Density-matrix bounds for HSiC as the Si–C bond stretches, (7e, 7o)

The model geometry is linear, with these bond lengths in Å: Si–C 1.70; Si–H 1.46. From there Si–C is set to r = 1.4, 1.7, 2, 2.5, 2.9, 3.4 and 4.2 Å, the pieces moving rigidly. At each point H is the Coulomb Hamiltonian of 7 electrons in the 7 natural orbitals of a ²B₁ CASSCF/cc-pVDZ solution, with 7 inner orbitals (5 a₁, 1 b₁, 1 b₂) kept full. The orbitals are instead those of ²A₁ at 1.4 Å. This finite model is defined by its integrals in double precision, and its lower bounds say nothing about the continuum.

Orbitals at 1.7 Å (C2v labels; main atomic weights):
1 (a₁): σ(Si–C); C 2s 63%, Si 3p 23%
2 (a₁): mixed σ; C 2p 54%, C 2s 21%
3 (b₂), 4 (b₁): π(Si–C); Si 3p 51%, C 2p 48%
5 (b₂): π*(Si–C); C 2p 52%, Si 3p 48%
6 (a₁): σ*(Si–C, Si–H); Si 3s 39%, C 2p 37%
7 (b₁): π*(Si–C); C 2p 51%, Si 3p 47%

E(r) is H's lowest doublet eigenvalue, in millihartree (mEh) from −327.125 hartree. The correlation energy will mean its depth below Φ, the high-spin determinant of these orbitals with most weight in that state. How do the lower bounds hold up along this path, and what do they prove about its shape?

Energy bounds are rounded outwards (lower ones down, upper ones up). The gaps and percentages that follow come from the printed numbers.

⟨H⟩ is linear in the one- and two-electron density matrices (the moments), so its minimum under conditions that every state obeys is a lower bound, here certified in interval arithmetic. The minimizing moments are called the optimum. With annihilators a, occupations n = a†a and their total N, ⟨B†B⟩ ≥ 0 for any linear combination B of monomials aa (D), a†a† (Q) or a†a (G). For aaa (T1) or a†aa (T2), the three-electron terms cancel in ⟨B†B + BB†⟩ ≥ 0. With S_z = S = 1/2, the sum rules are ⟨X(N↑ − 4)⟩ = ⟨X(N↓ − 3)⟩ = ⟨XS₊⟩ = 0 for X = 1 or a†a.

Full CI gives the trial state Ψ, which is numerically exact, so the gaps below are the lower bounds' own slack.
r | state | natural occupations | weight of Φ | correlation energy | E ≤
1.4 Å | ²A₁ | 1.97 1.92 1.92 1.00 0.07 0.07 0.03 | 0.90 | 100 | −39.318
1.7 Å | ²B₁ | 1.98 1.92 1.90 0.98 0.10 0.06 0.05 | 0.89 | 105 | −105.224
2 Å | ²B₁ | 1.97 1.89 1.83 0.96 0.17 0.10 0.08 | 0.84 | 133 | −94.31
2.5 Å | ²B₁ | 1.97 1.86 1.58 0.93 0.42 0.12 0.11 | 0.68 | 159 | −34.75
2.9 Å | ²B₁ | 1.96 1.93 1.24 1.00 0.76 0.06 0.05 | 0.49 | 163 | −20.017
3.4 Å | ²B₁ | 1.96 1.94 1.10 1.00 0.90 0.06 0.05 | 0.41 | 191 | −18.390
4.2 Å | ²B₁ | 1.95 1.94 1.03 1.00 0.97 0.06 0.05 | 0.37 | 218 | −17.838
At 2.9 Å, 3.4 Å and 4.2 Å, Φ is a poor reference. It may lie well above the Hartree–Fock determinant, which would make the relative gaps there look smaller.

Lower bounds, with each gap as a share of the correlation energy:
r | DQ | DQG | DQG+T1 | DQG+T1+T2
1.4 Å | −491 (452%) | −51.77 (12%) | −44.65 (5.3%) | −40.129 (0.81%)
1.7 Å | −742 (606%) | −132.4 (26%) | −117.62 (12%) | −107.089 (1.8%)
2 Å | −921 (622%) | −124.4 (23%) | −109.96 (12%) | −98.66 (3.3%)
2.5 Å | −1094 (666%) | −69.1 (22%) | −54.55 (12%) | −42.02 (4.6%)
2.9 Å | −1201 (725%) | −40.4 (13%) | −27.06 (4.3%) | −20.937 (0.56%)
3.4 Å | −1341 (692%) | −31.79 (7.0%) | −20.65 (1.2%) | −18.527 (0.072%)
4.2 Å | −1496 (678%) | −29.34 (5.3%) | −18.741 (0.41%) | −17.854 (0.0073%)
mean seconds | 0.2 | 0.4 | 0.9 | 5.6

Next is the DQG optimum, uncertified. An eigenvalue is the least value of a condition's mean square over B with coefficients of norm 1 (– if above −10⁻⁵). At 1.7 Å, 2 Å, 2.5 Å, 2.9 Å, 3.4 Å and 4.2 Å another doublet is so close that the optimum may resemble a mixture of states.
r | DQG gap | largest difference from Ψ's occupations | T1 eigenvalue | T2 eigenvalue | gap closed by T1
1.4 Å | 12.452 | 0.023 | −0.015 | −0.017 | 57%
1.7 Å | 27.176 | 0.47 | −0.031 | −0.038 | 54%
2 Å | 30.09 | 0.40 | −0.042 | −0.047 | 48%
2.5 Å | 34.35 | 0.21 | −0.052 | −0.065 | 42%
2.9 Å | 20.383 | 0.079 | −0.042 | −0.052 | 65%
3.4 Å | 13.40 | 0.067 | −0.036 | −0.050 | 83%
4.2 Å | 11.502 | 0.066 | −0.032 | −0.049 | 92%

At 1.7 Å, Ψ has the leading weights |2221000⟩ 0.890, |2201200⟩ 0.024, |2111110⟩ 0.020 (digits are occupations of that point's natural orbitals, in order). The DQG optimum violates T2, for example on orbitals 3, 4 [π(Si–C)] and 5, 7 [π*(Si–C)]. Take B₁ = a†₄↑a₃↓a₃↑ and B₂ = a†₇↑a₅↑a₃↓ (braces are anticommutators).
rounded mean of | Ψ | DQG
{B₁†, B₁} = n₃↑n₃↓(1−n₄↑) + (1−n₃↑)(1−n₃↓)n₄↑ = n₄↑ + n₃↑n₃↓ − n₃↑n₄↑ − n₃↓n₄↑ | 0.041 | 0.057
{B₂†, B₂} = n₃↓n₅↑(1−n₇↑) + (1−n₃↓)(1−n₅↑)n₇↑ | 0.024 | 0.003
{B₁†, B₂} = −[n₃↓ + (1−n₃↓)]a†₃↑a†₇↑a₅↑a₄↑ = −a†₃↑a†₇↑a₅↑a₄↑ | −0.026 | −0.043
In the last column the cross term's size exceeds the Cauchy–Schwarz limit √(0.057×0.003) = 0.013. For B = B₁ + B₂, ⟨B†B + BB†⟩ = 0.057 + 0.003 − 2×0.043 = −0.026, against 0.013 in Ψ. Alone, this 2×2 block gives E ≥ −132.2, closing 0.7% of the gap.

That optimum also violates T1, for example on orbitals 3 [π(Si–C)] and 5 [π*(Si–C)]. For B = a₅↑a₃↓a₃↑, {B†, B} = n₃↑n₃↓n₅↑ + (1−n₃↑)(1−n₃↓)(1−n₅↑) = 1 − n₃↑ − n₃↓ − n₅↑ + n₃↑n₃↓ + n₃↑n₅↑ + n₃↓n₅↑ has the mean 0.006 in Ψ, but −0.012 in that optimum. Alone, this inequality gains next to nothing.

At 2.5 Å, where the DQG gap is largest in mEh, Ψ has the leading weights |2221000⟩ 0.682, |2201200⟩ 0.135, |2211100⟩ 0.031. The DQG optimum violates T1, for example on orbitals 3 [π(Si–C)] and 5 [π*(Si–C)]. For B = a₅↑a₃↓a₃↑, {B†, B} = n₃↑n₃↓n₅↑ + (1−n₃↑)(1−n₃↓)(1−n₅↑) = 1 − n₃↑ − n₃↓ − n₅↑ + n₃↑n₃↓ + n₃↑n₅↑ + n₃↓n₅↑ has the mean 0.004 in Ψ, but −0.024 in that optimum. Alone, this inequality gains next to nothing.

That optimum also violates T2, for example on orbitals 3, 4 [π(Si–C)] and 5 [π*(Si–C)]. For B = a†₄↓a₅↑a₃↑, {B†, B} = n₃↑(1−n₄↓)n₅↑ + (1−n₃↑)n₄↓(1−n₅↑) = n₄↓ − n₃↑n₄↓ + n₃↑n₅↑ − n₄↓n₅↑ has the mean 0.019 in Ψ, but −0.021 in that optimum. Alone, this inequality gains next to nothing.

At 4.2 Å, Ψ has the leading weights |2221000⟩ 0.369, |2201200⟩ 0.341, |2211100⟩ 0.236. The DQG optimum violates T2, for example on orbitals 1 [C 2sσ], 3 [π(Si–C)] and 5 [π*(Si–C)]. Take B₁ = a†₁↓a₃↑a₁↑ and B₂ = a†₁↓a₅↑a₁↑.
rounded mean of | Ψ | DQG
{B₁†, B₁} = n₁↑(1−n₁↓)n₃↑ + (1−n₁↑)n₁↓(1−n₃↑) = n₁↓ − n₁↑n₁↓ + n₁↑n₃↑ − n₁↓n₃↑ | 0.000 | −0.004
{B₂†, B₂} = n₁↑(1−n₁↓)n₅↑ + (1−n₁↑)n₁↓(1−n₅↑) | 0.000 | −0.006
{B₁†, B₂} = [n₁↑(1−n₁↓) − (1−n₁↑)n₁↓]a†₃↑a₅↑ = (n₁↑ − n₁↓)a†₃↑a₅↑ | 0.000 | 0.025
The last column's −0.006 for B₂ is already impossible, and the cross term makes it worse. For B = B₁ − B₂, ⟨B†B + BB†⟩ = −0.004 − 0.006 − 2×0.025 = −0.060, against 0.000 in Ψ. Alone, this 2×2 block, the better of two tried, gives E ≥ −26.62, closing 24% of the gap.

One point's lower bound and another's upper bound enclose E(4.2 Å) − E(1.7 Å), which the trial energies put at 87.386.
conditions | at least | at most | width over that
DQG | −29.34 − (−105.224) = 75.884 | −17.838 − (−132.4) = 114.562 | 44%
DQG+T1 | −18.741 − (−105.224) = 86.483 | −17.838 − (−117.62) = 99.782 | 15%
DQG+T1+T2 | −17.854 − (−105.224) = 87.37 | −17.838 − (−107.089) = 89.251 | 2.2%
DQG+T1+T2 proves that 1.7 Å is the lowest of these points in this orbital space, whereas DQG+T1 cannot rule out 2 Å.